Seven quantum particles joined as a network of 7 bonds: bounds from springs

Seven distinguishable particles of mass 1, except that number 2 has mass 2, move in the two-dimensional continuum at zero total momentum. They are bonded along 15, 23, 24, 25, 36, 37, 67, and H = Σpᵢ²/2mᵢ + Σ_bonds v(r), with ħ = 1. Bound the ground-state energy E for v = ln r and v = r.

Bounds are rounded outwards (lower ones down, upper ones up), and the constants in their formulas in the safe direction. Percentages come from the printed numbers.

If the kinetic energy is at least Σap², with each p conjugate to its bond, then E is at least the sum of the lowest levels e(a) of ap² + v. The naive split divides each particle's 1/2m equally among its bonds. Any springs kr²/2 on the bonds give a split that wastes nothing: if their ground state has ⟨r²⟩ = D on a bond, then a = kD²/2 and p = Σₗ⟨rₗ·r⟩pₗ/⟨r²⟩ (optimized Hall–Post). In the tables D, a and e are rounded down in turn, and sums count each bond of a row. For k = 1 the normal modes' z = ω² solve (z − 3)(2z⁵ − 19z⁴ + 63z³ − 87z² + 47z − 8) = 0, and are 0.320, 0.637, 1.74, 2.87, 3, 3.94, so Σω = ΣD ≈ 8.09.
bonds | naive a | D | a
15 | 1/2 + 1/4 = 3/4 | 1.351863 | 0.913766
23 | 1/12 + 1/6 = 1/4 | 1.059382 | 0.561145
24 | 1/12 + 1/2 = 7/12 | 1.188862 | 0.706696
25 | 1/12 + 1/4 = 1/3 | 1.111504 | 0.617720
36, 37 | 1/6 + 1/4 = 5/12 | 1.112834 | 0.619199
67 | 1/4 + 1/4 = 1/2 | 1.154700 | 0.666666

For v = ln r, scaling gives e(a) ≥ 0.526508 + (ln a)/2. The best springs obey k ∝ 1/D, solved by iteration (0.06 s) and rounded.
bond | naive e | e at k = 1 | tuned k | D | a | e
15 | 0.3826 | 0.48141 | 0.64 | 1.67314 | 0.89580 | 0.47148
23 | −0.1667 | 0.23762 | 1 | 1.06735 | 0.56961 | 0.24510
24 | 0.2570 | 0.35293 | 0.81 | 1.31778 | 0.70330 | 0.35052
25 | −0.0228 | 0.28564 | 0.9 | 1.18332 | 0.63011 | 0.29557
36 (×2) | 0.0887 | 0.28684 | 0.92 | 1.16360 | 0.62282 | 0.28975
67 | 0.1799 | 0.32377 | 0.87 | 1.22627 | 0.65412 | 0.31427
Summing over bonds gives E ≥ 0.8074 (naive), 2.25505 (k = 1) and 2.25644 (tuned k). Parabolas α + 0.876 kr²/2 that touch v lie above it, so envelope theory gives Σα + Σω ≤ −2.5024 + 7.4785 × √0.876, and E ≤ 4.4971. A Gaussian with variances sD has ⟨H⟩ ≤ 1.8697/s + 3.5 ln s + 1.1714, so E ≤ 2.4770 at s = 0.534. Write it as exp(−ρ²/4s). Any function of this hyperradius ρ sees at most −0.62324∇² + 7 ln ρ − 7.2260 in 12 dimensions, the operator that reproduces those terms, so E ≤ 2.4295.
Thus 2.25644 ≤ E ≤ 2.4295. Relative to ⟨T⟩ = 3.5, the three splits fall short by 46%, 5.0% and 4.9%, and the envelope misses by 59%. Tuning the springs closes under 1% of the gap left at k = 1.

For v = r, scaling gives e(a) ≥ 1.73721 a^(1/3). The best springs obey k ∝ 1/√D, solved by iteration (0.06 s) and rounded.
bond | naive e | e at k = 1 | tuned k | D | a | e
15 | 1.578 | 1.68576 | 0.85 | 1.460914 | 0.907064 | 1.68163
23 | 1.094 | 1.43288 | 1 | 1.062175 | 0.564107 | 1.43539
24 | 1.451 | 1.54737 | 0.93 | 1.231745 | 0.705496 | 1.54650
25 | 1.204 | 1.47950 | 0.97 | 1.133166 | 0.622771 | 1.48352
36 (×2) | 1.297 | 1.48068 | 0.97 | 1.131162 | 0.620570 | 1.48177
67 | 1.378 | 1.51759 | 0.95 | 1.180562 | 0.662020 | 1.51405
Summing over bonds gives E ≥ 9.299 (naive), 10.62446 (k = 1) and 10.62463 (tuned k). Parabolas α + 0.96 kr²/2 that touch v lie above it, so envelope theory gives Σα + Σω ≤ 3.853 + 7.865 × √0.96, and E ≤ 11.560. A Gaussian with variances sD has ⟨H⟩ ≤ 1.9662/s + 9.5595 √s, so E ≤ 10.665 at s = 0.553. Functions of its hyperradius see at most −0.65540∇² + 2.8177 ρ in 12 dimensions, so E ≤ 10.655.
Thus 10.62463 ≤ E ≤ 10.655. Relative to the best upper bound, the three splits fall short by 13%, 0.29% and 0.29%, and the envelope misses by 8.5%. Tuning the springs closes under 1% of the gap left at k = 1.